17 + 5 unequal charges on the sphere S² with the logarithmic repulsion −ln r

22 classical particles lie on the unit sphere in ℝ³: 17 of kind A with charge q = 1 and 5 of kind B with charge q = 3. A pair at chord distance r has the energy qq′ times −ln r. Enclose the lowest total energy E₀.

Bounds are rounded outwards (lower ones down, upper ones up). Unless stated otherwise, gaps come from the printed bounds, and shares of the gap are rounded so that they add up.

With t = x·y = 1 − r²/2, two unit charges have f(t) = −½ ln(2 − 2t). The zonal polynomials of S² are P₁ = t, P₂ = (3t² − 1)/2, P₃ = (5t³ − 3t)/2, P₄ = (35t⁴ − 30t² + 3)/8, … By the addition theorem, Σ_ij z_i z_j P_k(t_ij) ≥ 0 for any weights z.

First take z = q. Then any h = Σ c_k P_k ≤ f with c₁, c₂, … ≥ 0 gives E₀ ≥ [1024c₀ − 62h(1)]/2, as Σq = 32 and Σq² = 62. That is the Delsarte–Yudin problem for M = 512/31 ≈ 16.516 equal particles. If their low multipoles vanished, a particle's partners would have Σ t^j = M⟨t^j⟩ − 1, with the uniform average ⟨t^j⟩, that is −1, 4.5054, −1, 2.3032, −1, 1.3594, … The best h of degree m touches f at the nodes t of their Gauss or Radau rule, with weights w, and proves 31 Σ w f. The table uses the unrounded t and w.
m | t (w) | f(t) | lower bound
1 | −0.064 (15.52) | −0.3778 | −181.8
2 | −1 (3.82), 0.241 (11.69) | −0.6931, −0.2084 | −157.7
3 | −0.615 (7.53), 0.455 (7.98) | −0.5863, −0.04280 | −147.52
4 | −1 (1.62), −0.369 (7.58), 0.541 (6.32) | −0.6931, −0.5038, 0.04308 | −144.73
5 | −0.818 (3.73), −0.167 (6.45), 0.586 (5.34) | −0.6455, −0.4236, 0.09389 | −143.79
6 | −1 (0.35), −0.774 (3.67), −0.145 (6.23), 0.589 (5.26) | −0.6931, −0.6332, −0.4143, 0.09742 | −143.75

A single h touches f at the same t for all pairs, whatever their charges. Instead give pairs of the kinds a and b their own h_ab = c_ab + Σ G_k[a, b] P_k ≤ f. If the matrices G_k are positive semidefinite, each multipole term T_k = ½ Σ_ij q_i q_j G_k[a_i, a_j] P_k(t_ij) is nonnegative, and E is a constant plus Σ_pairs qq′(f − h_ab) + Σ T_k. A certificate of degree 4, checked in interval arithmetic, is
h_AA = −0.23015 + 0.6651 P₁ + 0.2873 P₂ + 0.1381 P₃ + 0.0529 P₄
h_AB = −0.23605 + 0.6351 P₁ + 0.2488 P₂ + 0.0976 P₃ + 0.0268 P₄
h_BB = −0.24595 + 0.6065 P₁ + 0.2155 P₂ + 0.0698 P₃ + 0.0136 P₄
The G_k pass an exact positivity test, with determinants 3.1×10⁻⁵, 1.2×10⁻⁵, 0.00011, 1.2×10⁻⁶. The constant is qq′c_ab for each pair, less ½q² Σ_k G_k[a, a] for each particle:
E₀ ≥ 136 × (−0.23015) + 255 × (−0.23605) + 90 × (−0.24595) − 8.5 × 1.1434 − 22.5 × 0.9054 = −143.71905.

Semidefinite programs give the best certificates. The middle columns are the dual optimum's nearest shell with at least 0.05 partners, as t (partners), and are uncertified.
degree | A around A | A around B | B around B | lower bound | seconds
1 | −0.001 (16) | −0.07 (17) | −0.144 (4) | −181.5 | 0.08
2 | 0.329 (12.71) | 0.231 (11.97) | 0.121 (3.38) | −157.3 | 0.1
4 | 0.668 (6.87) | 0.508 (6.27) | 0.335 (2.39) | −143.70 | 0.2
6 | 0.765 (4.37) | 0.554 (5.85) | 0.322 (2.19) | −141.966 | 0.3
8 | 0.78 (3.63) | 0.594 (5.26) | 0.363 (1.62) | −141.5955 | 0.5
13 | 0.782 (3.3) | 0.597 (5.82) | 0.374 (1.07) | −141.5698 | 0.8
22 | 0.782 (2.85) | 0.597 (6.94) | 0.374 (0.27) | −141.5687 | 1.5

The best of 800 numerical descents (point group C2v) has its nearest pairs in these ranges (up to four in a row).
pairs | t (partners) | energy of all such pairs
A around A | 0.82 to 0.77 (2.59), 0.7 (0.47), 0.43 (0.47), 0.34 to 0.19 (2.71) | −36.4043
A around B | 0.63 to 0.52 (6.4), 0.24 to 0.22 (0.8), 0.13 to −0.03 (3.2), −0.13 (0.8) | −66.5362
B around B | 0.36 (0.8), −0.2 to −0.23 (2), −0.63 (0.8), −0.74 (0.4) | −38.5712
So −141.5687 ≤ E₀ ≤ −141.5117. Relative to the correlation energy (the 48.61 saved over random positions), the gap is 4.6% with a single h of degree 6, and with matrices 82% at degree 1, 32% at 2, 4.5% at 4, 0.93% at 6, 0.17% at 8, 0.12% at 13 and 0.12% at 22.

From unrounded values, the last gap comes from f − h on AA pairs (23%), f − h on AB pairs (22%), T₇ (20%), T₄ (8%) and other terms, each no larger (27% in all). In the degree-22 certificate, the top eigenvectors of G₁, G₂, …, times the charges, weight a B 2.81, 2.43, 1.9, 1.24, 0.5, −0.28, −1.03 times as much as an A, against the charge ratio 3.